A two-dimensional donor in a disc with a magnetic field and a Neumann wall: Temple and Lehmann bounds

In effective atomic units, H = ½(−i∇ + A)² − 2/r acts in the 2D continuum region r < 0.5, with ∂ψ/∂r = 0 at r = 0.5. The vector potential A_φ = 4r describes a uniform field B = 8. States go as e^(imφ). Enclose E, the lowest level with m = −1. Levels are counted within that sector.

Bounds, including intermediate ones, are rounded outwards (lower ones down, upper ones up). Gaps come from the printed numbers.

If E < ρ ≤ E₂, the second level, then (H − E)(H − ρ) ≥ 0. That gives Temple's E ≥ ⟨H⟩ − variance/(ρ − ⟨H⟩) whenever ⟨H⟩ < ρ. Here ½(m/r + A_φ)² = 0.5/r² − 4 + 8r². A polynomial with one node whose local energy Hψ/ψ is proved to exceed 43.9 shows that E₂ does too. Rounding down, take ρ = 43.

Put r = ½x and write the radial function as r f(x). On 0 < x < 1,
  Hf = [−2x f″ − 6f′ − (4 + 4x − 2x³)f]/x.
The measure is x³ dx, and f needs f′(1) = −f(1). The first three basis functions are
  f₁ = 2 − x,  Hf₁ = −2/x − 4 + 4x + 4x² − 2x³
  f₂ = 3x − 2x²,  Hf₂ = −18/x + 20 − 4x + 8x² + 6x³ − 4x⁴
  f₃ = 4x² − 3x³,  Hf₃ = −64 + 74x − 4x² + 12x³ + 8x⁴ − 6x⁵
i, j | ⟨fᵢ, fⱼ⟩ | ⟨fᵢ, Hfⱼ⟩ | ⟨Hfᵢ, Hfⱼ⟩
1, 1 | 11/30 | −277/420 | 592/315
1, 2 | 67/210 | −631/1260 | 17062/3465
2, 2 | 2/7 | −1/84 | 84914/3465
1, 3 | 47/168 | −7/18 | 22699/3465
2, 3 | 43/168 | 617/2310 | 1484339/45045
3, 3 | 7/30 | 1079/1540 | 2493716/45045

Alone, f₁ has ⟨H⟩ = −277/154 ≈ −1.7987 and variance 1.890. Subtracting 1.890/44.80 ≈ 0.0422 gives E ≥ −1.8409.
The 2×2 secular equation 2358ε² − 100617ε − 192848 = 0 has roots −1.8375 and 44.509 (rounded up), so E ≤ −1.8375. Lehmann's vector, which maximizes the Temple bound, is near
  f = 7f₁ − f₂ = 14 − 10x + 2x²,
  Hf = 4/x − 48 + 32x + 20x² − 20x³ + 4x⁴,
with ⟨H⟩ = −3190/1737 ≈ −1.83650 and variance 0.08431. Subtracting 0.08431/44.84 ≈ 0.00188 gives E ≥ −1.83838.
The 3×3 secular equation ε³ − 180.021ε² + 5766.81ε + 11212.5 ≈ 0 has roots −1.8378, 44.378 and 137.49 (rounded up), so E ≤ −1.8378. Lehmann's vector is near
  f = 62f₁ − 7f₂ − 2f₃ = 124 − 83x + 6x² + 6x³,
  Hf = 2/x − 260 + 128x + 200x² − 190x³ + 12x⁴ + 12x⁵,
with ⟨H⟩ ≈ −1.8377091 and variance 0.004934. Subtracting 0.004934/44.84 ≈ 0.0001100 gives E ≥ −1.837820.

More polynomials close the gap, which is given relative to Δ = E₂ − E ≈ 45.8:
functions | Ritz upper | Temple with Ritz's vector | Lehmann lower | gap/Δ | seconds
1 | −1.798 | −1.841 | −1.841 | 9.4e-4 | 0.002
2 | −1.83752 | −1.83861 | −1.83836 | 1.8e-5 | 0.002
3 | −1.8378102 | −1.8378334 | −1.8378185 | 1.8e-7 | 0.003
4 | −1.83781339 | −1.83781440 | −1.83781418 | 1.7e-8 | 0.005

The sector's lowest level of H + g/r is concave in g, with slope ⟨1/r⟩. Local-energy bounds put it above 1.107 at g = 1, above −4.847 at g = −1 and below −1.837 at g = 0. The two chords give 2.944 ≤ ⟨1/r⟩ ≤ 3.010.